Electron capture from hydrogen (n = 3) into N⁶⁺ (n = 15)

An electron in ℝ³ has H = −½Δ − 7/r_A − 1/r_B in atomic units, with A and B fixed R apart. In ξ = (r_A+r_B)/R and η = (r_B−r_A)/R, the level 15tδ of NH⁷⁺ has axial angular momentum m = 2, no node in ξ and 12 nodes in η, and 16uδ has one more in η (the names are those of the united atom). How close do their energies E come for 80 ≤ R ≤ 120?

Bounds are rounded outwards (lower ones down, upper ones up). Percentages and the tables' bounds on the gap come from the printed numbers.

A's n = 15 parabolic state with n₁ = 0, n₂ = 12 has E ≈ −0.1089 − 1/R − 270/(7R²) − 1469/R³, and B's n = 3 state with n₂ = 0 has E ≈ −1/18 − 7/R + 252/R³. To order 1/R these uncertified curves meet at 6/(4/75) = 113, and with all their terms at 102. Their combinations have 12 + 0 = 12 or 13 nodes in η.

With E = −2p²/R², 2r_Ar_B(H−E) is the sum of X = −∂(ξ²−1)∂ + 4/(ξ²−1) + p²(ξ²−1) − 8Rξ on ξ > 1 and Y = −∂(1−η²)∂ + 4/(1−η²) + p²(1−η²) − 6Rη on |η| < 1. Both levels use X's lowest eigenvalue α, with Y's 13th or 14th β. Those never coincide, so 15tδ and 16uδ can't cross. As α + β grows with p and vanishes at a level, the level is above a trial energy exactly when α + β > 0 there. On Laguerre and Legendre series, X and Y are diagonal plus a sum of squares. Dropping the squares beyond a cut gives exact floors under α and β, and zeroing the coefficients beyond it gives ceilings.
At R = 100.93 and p = 25.232, 15tδ has α ≤ −708.74 and β ≤ 708.70, so α + β ≤ −0.04, and 16uδ has α ≥ −708.743 and β ≥ 708.758, so α + β ≥ 0.015. In Y, 636.7(1−η²) − 605.6η crests at η = −0.48 with the value 780.7, 72.0 above 15tδ's β ≈ 708.7, so the electron has to tunnel from B to A.

At 100.93, cuts at N Laguerre and L Legendre terms give:
N | L | 15tδ | 16uδ | apart by at least | time
3 | 33 | [−0.144, −0.124] | [−0.129, −0.122] | overlap | 30 ms
3 | 36 | [−0.1277, −0.1249] | [−0.1275, −0.1245] | overlap | 40 ms
4 | 39 | [−0.125078, −0.125003] | [−0.125021, −0.124977] | overlap | 40 ms
4 | 42 | [−0.125028, −0.125009] | [−0.125004, −0.124988] | 0.000005 | 40 ms
5 | 42 | [−0.1250106, −0.1250096] | [−0.1249901, −0.1249891] | 0.0000195 | 40 ms
6 | 46 | [−0.1250098, −0.1250097] | [−0.1249894, −0.1249893] | 0.0000203 | 40 ms

From 80 to 120 the two trade places. The last column has each one's probability (uncertified) of being on B's side of the crest in Y's potential.
R | 15tδ | 16uδ | gap ≤ | on B
80 | [−0.1435, −0.1434] | [−0.1341, −0.1340] | 0.0095 | 0.99, 0.09
100.8 | [−0.125092, −0.125091] | [−0.125033, −0.125032] | 6.0×10⁻⁵ | 0.97, 0.03
100.9 | [−0.125026, −0.125025] | [−0.125002, −0.125001] | 2.5×10⁻⁵ | 0.76, 0.24
100.93 | [−0.12500975, −0.12500974] | [−0.12498931, −0.12498930] | 2.05×10⁻⁵ | 0.49, 0.51
100.96 | [−0.124998, −0.124997] | [−0.124974, −0.124973] | 2.5×10⁻⁵ | 0.23, 0.77
101.05 | [−0.124970, −0.124969] | [−0.124915, −0.124914] | 5.6×10⁻⁵ | 0.03, 0.97
120 | [−0.1212, −0.1211] | [−0.1140, −0.1139] | 0.0073 | <0.01, >0.99

A table says nothing between its rows, but the product RE falls as R grows, by the virial theorem. So on a stretch [x, y] the gap is at least (y × 16uδ's floor at y − x × 15tδ's ceiling at x)/y. For instance,
on [113.3, 120], (113.3×0.1222 − 120×0.114)/120 ≥ 0.00137;
on [109, 113.3], (109×0.1231 − 113.3×0.1174)/113.3 ≥ 0.00102;
on [106.2, 109], (106.2×0.1237 − 109×0.1199)/109 ≥ 0.000622;
on [100.934, 100.943], (100.934×0.1250078 − 100.943×0.1249827)/100.943 ≥ 1.39×10⁻⁵;
on [100.9253, 100.934], (100.9253×0.125012 − 100.934×0.1249874)/100.934 ≥ 1.38×10⁻⁵;
on [100.9161, 100.9253], (100.9161×0.1250168 − 100.9253×0.1249916)/100.9253 ≥ 1.38×10⁻⁵;
on [83.9, 90.2], (83.9×0.1392 − 90.2×0.1286)/90.2 ≥ 0.000877;
on [80, 83.9], (80×0.1434 − 83.9×0.1316)/83.9 ≥ 0.00513.
38 stretches prove a gap of at least 1.20×10⁻⁵, 62 stretches (3.4 s) prove 1.90×10⁻⁵, and 102 stretches (5.1 s) prove 2.01×10⁻⁵. So the least gap is in [2.01×10⁻⁵, 2.05×10⁻⁵], which fixes it to 2.0%; its top end is 0.037% of hydrogen's n = 3 binding energy.

The slopes of the two series differ by 6/R² − 77.1/R³ − 5164/R⁴ = 0.000464 at R = 101. With that, Landau–Zener theory (no bound) gives even odds of capture in one passage at the radial speed π(2.05×10⁻⁵)²/(2 ln 2 × 0.000464) = 2.1×10⁻⁶.